The best shape of cluster for the spinless t–V model on the square lattice with diagonal bonds at n = 1/3

Spinless fermions move on an infinite two-dimensional lattice. The bond vectors, in the lattice basis, are of two types:
  α (sides): (1,0), (0,1), with t = 1, V = 3
  β (diagonals): (1,1), (1,−1), with t = −0.2, V = 0.6
Each site has eight bonds.

  H = Σ_bonds [−t T_ij + V n_i n_j],

with T_ij = c†_i c_j + h.c. and n_i = c†_i c_i. There are n = 1/3 fermions per site, and e is the ground-state energy per site.

Which of these clusters of seven sites gives the highest lower bound on e? Sites are named by position, so 10 is the site at (1,0).
  (a) 03 04 10 12 21 30 32
  (b) 03 04 10 11 12 23 24
  (c) 02 10 11 13 23 24 32
  (d) 01 02 03 10 11 14 24
  (e) 01 03 10 11 12 21 23
  (f) 00 01 02 11 20 21 22
  (g) 00 01 02 10 11 12 20
  (h) 00 01 02 10 11 12 21
  (i) 01 02 10 11 12 20 21

Bounds are rounded outwards (lower ones down, upper ones up), and a tiny safety margin can shift even round values. Gaps come from the printed numbers.

Averaging a ground state over the lattice's symmetries keeps its energy and gives equivalent terms equal means. So if a cluster operator h has the same total coefficient, for each type of term, as one cell of H − μ Σ n_i, then e − (1/3)μ = ⟨h⟩, which is at least the lowest level λ of h over all sectors of particle number. Each bound has its own best μ, and a cluster's means refer to a mixture of the lowest states of h with the right density. A cell has two α bonds and two β bonds, so with the sites numbered as listed, equal weights are:
cluster | bonds | shape | weight of a bond (α, β) | of a site
(a) | α 12, β 14 35 45 56 57 | tree | 2, 2/5 | 1/7
(b) | α 12 34 45 67, β 15 56 | tree | 1/2, 1 | 1/7
(c) | α 23 45 56, β 13 14 46 57 | triangle, four dangling sites | 2/3, 1/2 | 1/7
(d) | α 12 15 23 45 67, β 14 25 36 | two triangles, three dangling sites | 2/5, 2/3 | 1/7
(e) | α 14 34 45 46, β 13 15 25 36 56 57 | four triangles, two dangling sites | 1/2, 1/3 | 1/7
(f) | α 12 23 24 46 56 67, β 14 34 45 47 | four triangles | 1/3, 1/2 | 1/7
(g) | α 12 14 23 25 36 45 47 56, β 15 24 26 35 57 | nine triangles | 1/4, 2/5 | 1/7
(h) | α 12 14 23 25 36 45 56 57, β 15 24 26 35 47 67 | ten triangles | 1/4, 1/3 | 1/7
(i) | α 12 14 25 34 36 45 47 67, β 13 15 24 37 46 57 | ten triangles | 1/4, 1/3 | 1/7

Upper bounds come from trial states. Uncorrelated sites, filled at random, have energy 0.8. A Hartree–Fock state in a tripled cell (densities that differ by up to 0.66 on equivalent sites) gives e ≤ −0.1512. Separate strips holding 17/20 of the bonds, in matrix-product states of bond dimension 120, give e ≤ −0.1827. A gap is the distance from a lower bound to −0.1827, relative to the energy 0.8 + 0.1827 = 0.9827 gained over the uncorrelated sites.

Each bound is at its best μ. N lists the particle numbers in one optimal mixture, with uncertified probabilities.
cluster | equal weights | optimized weights | gap | N | seconds
(a) | −2.1341 | −1.4796 | 132% | 1 (0.04), 2 (0.77), 4 (0.19) | 0.1
(b) | −1.3530 | −1.2741 | 111% | 1 (0.33), 3 (0.67) | <0.1
(c) | −1.5264 | −0.9339 | 76% | 1 (0.036), 2 (0.738), 3 (0.083), 4 (0.142), others (0.001) | 0.2
(d) | −1.0513 | −0.8443 | 67% | 2 (0.665), 3 (0.330), others (0.005) | 0.2
(e) | −0.9220 | −0.5137 | 34% | 1 (0.26), 2 (0.36), 3 (0.21), 4 (0.12), 5 (0.05) | 0.2
(f) | −0.8810 | −0.6855 | 51% | 2 (0.83), 4 (0.17) | 0.1
(g) | −0.6517 | −0.4498 | 27% | 2 (0.67), 3 (0.33) | 0.2
(h) | −0.5962 | −0.3963 | 22% | 1 (0.06), 2 (0.61), 3 (0.27), 4 (0.06) | 0.2
(i) | −0.6135 | −0.4246 | 25% | 1 (0.008), 2 (0.706), 3 (0.230), 4 (0.056) | 0.1

Cluster (h) is best either way. Here a cluster with more bonds always gives the better optimized bound. Reweighting helps (a) most, by 0.6545.

The weights of (a), at μ = −3.82, round to
  h = −2 T_12 + 0.21(T_35 + T_56 + T_57)/3 + 0.19 T_45 + 6 n_1 n_2 + 0.67 n_1 n_4 + 0.49(n_3 n_5 + n_5 n_6 + n_5 n_7)/3 + 0.04 n_4 n_5 + 1.91 n_1 + 1.96 n_2 − 0.1(n_3 + n_6 + n_7)/3 − 0.03 n_4 + 0.08 n_5.
With 0, 1, 2, … fermions the lowest levels are about 0.00, −0.208, −0.206, −0.199, −0.209, 0.002, 0.73, 11.02. The proved minimum gives e ≥ −0.2095 − 3.82 × 1/3 ≥ −1.4829. A separate certificate, not shown, has less rounded coefficients, and its own minimum over all particle numbers gives −1.4796.

The weights of (i), at μ = 1.98, round to
  h = −0.56(T_12 + T_25 + T_36 + T_67)/4 − 1.44(T_14 + T_34 + T_45 + T_47)/4 + 0.01(T_13 + T_57)/2 + 0.29(T_15 + T_37)/2 + 0.1(T_24 + T_46)/2 + 1.61(n_1 n_2 + n_2 n_5 + n_3 n_6 + n_6 n_7)/4 + 4.39(n_1 n_4 + n_3 n_4 + n_4 n_5 + n_4 n_7)/4 + 0.27(n_1 n_3 + n_5 n_7)/2 + 0.16(n_1 n_5 + n_3 n_7)/2 + 0.77(n_2 n_4 + n_4 n_6)/2 − 1.13(n_1 + n_3 + n_5 + n_7)/4 − 0.32(n_2 + n_6)/2 − 0.53 n_4.
The levels are about 0.00, −1.083, −1.083, −1.091, −1.090, −0.38, 0.43, 5.22. The proved minimum gives e ≥ −1.0912 + 1.98 × 1/3 = −0.4312. A separate certificate with less rounded coefficients gives −0.4246.

For (h), at μ = 2.12, h is the sum over rows of the coefficient times the average of the operators.
operators | equal share | mean at equal shares (uncertified) | optimized coefficient, rounded
T_ij on α bonds, total −2:
  T_12, T_23 | 1/4 | 0.30 | −0.35
  T_14, T_36 | 1/4 | 0.87 | −0.31
  T_25 | 1/8 | 0.16 | −0.42
  T_45, T_56 | 1/4 | 0.22 | −0.65
  T_57 | 1/8 | 0.24 | −0.27
T_ij on β bonds, total 0.4:
  T_15, T_35 | 1/3 | 0.22 | 0.07
  T_24, T_26 | 1/3 | 0.25 | 0.25
  T_47, T_67 | 1/3 | 0.02 | 0.08
n_i n_j on α bonds, total 6:
  n_1 n_2, n_2 n_3 | 1/4 | 0.02 | 1.15
  n_1 n_4, n_3 n_6 | 1/4 | 0.0004 | 0.52
  n_2 n_5 | 1/8 | 0.002 | 1.6
  n_4 n_5, n_5 n_6 | 1/4 | 0.02 | 2.13
  n_5 n_7 | 1/8 | 0.005 | 0.6
n_i n_j on β bonds, total 1.2:
  n_1 n_5, n_3 n_5 | 1/3 | 0.06 | 0.62
  n_2 n_4, n_2 n_6 | 1/3 | 0.03 | 0.46
  n_4 n_7, n_6 n_7 | 1/3 | 0.08 | 0.12
n_i, total −2.12:
  n_1, n_3 | 2/7 | 0.53 | −0.34
  n_2 | 1/7 | 0.10 | −0.54
  n_4, n_6 | 2/7 | 0.39 | −0.57
  n_5 | 1/7 | 0.12 | −0.55
  n_7 | 1/7 | 0.29 | −0.12
The levels are about 0.00, −1.101, −1.106, −1.106, −1.106, −0.67, 0.49, 5.08. The proved minimum gives e ≥ −1.1065 + 2.12 × 1/3 ≥ −0.3999. A separate certificate with less rounded coefficients gives −0.3963. Equal weights let ⟨T_14⟩ exceed ⟨T_25⟩ by 0.71, and the optimum brings both to about 0.39.

The gap 0.2136 of (h) splits among the terms of H by the difference of their uncertified means:
term | coefficient per site | mean in the bound | in the best trial state | part of the gap
T_ij on α bonds | −2 | 0.39494 | 0.29960 | 0.1907
T_ij on β bonds | 0.4 | 0.16471 | 0.08599 | −0.0315
n_i n_j on α bonds | 6 | 0.02947 | 0.03707 | 0.0456
n_i n_j on β bonds | 1.2 | 0.12579 | 0.13302 | 0.0087
These approximate parts add up to 0.2135.

Two shapes can share H, each adding its own λ. Pairing (h) with (a), (b), (c), (d), (e), (f), (g) or (i) gains nothing at this precision.

Result: −0.3963 ≤ e ≤ −0.1827, a gap of 22%. The lower bound comes from the separate certificate for cluster (h). The best mean-field energy found, −0.1512, is too high by 0.0315 to 0.2451.

With V set to zero, the optimized bounds become (a) −1.5219, (b) −1.3887, (c) −1.0301, (d) −1.0214, (e) −0.9429, (f) −0.9736, (g) −0.8140, (h) −0.7874 and (i) −0.8001, so the lead is unchanged.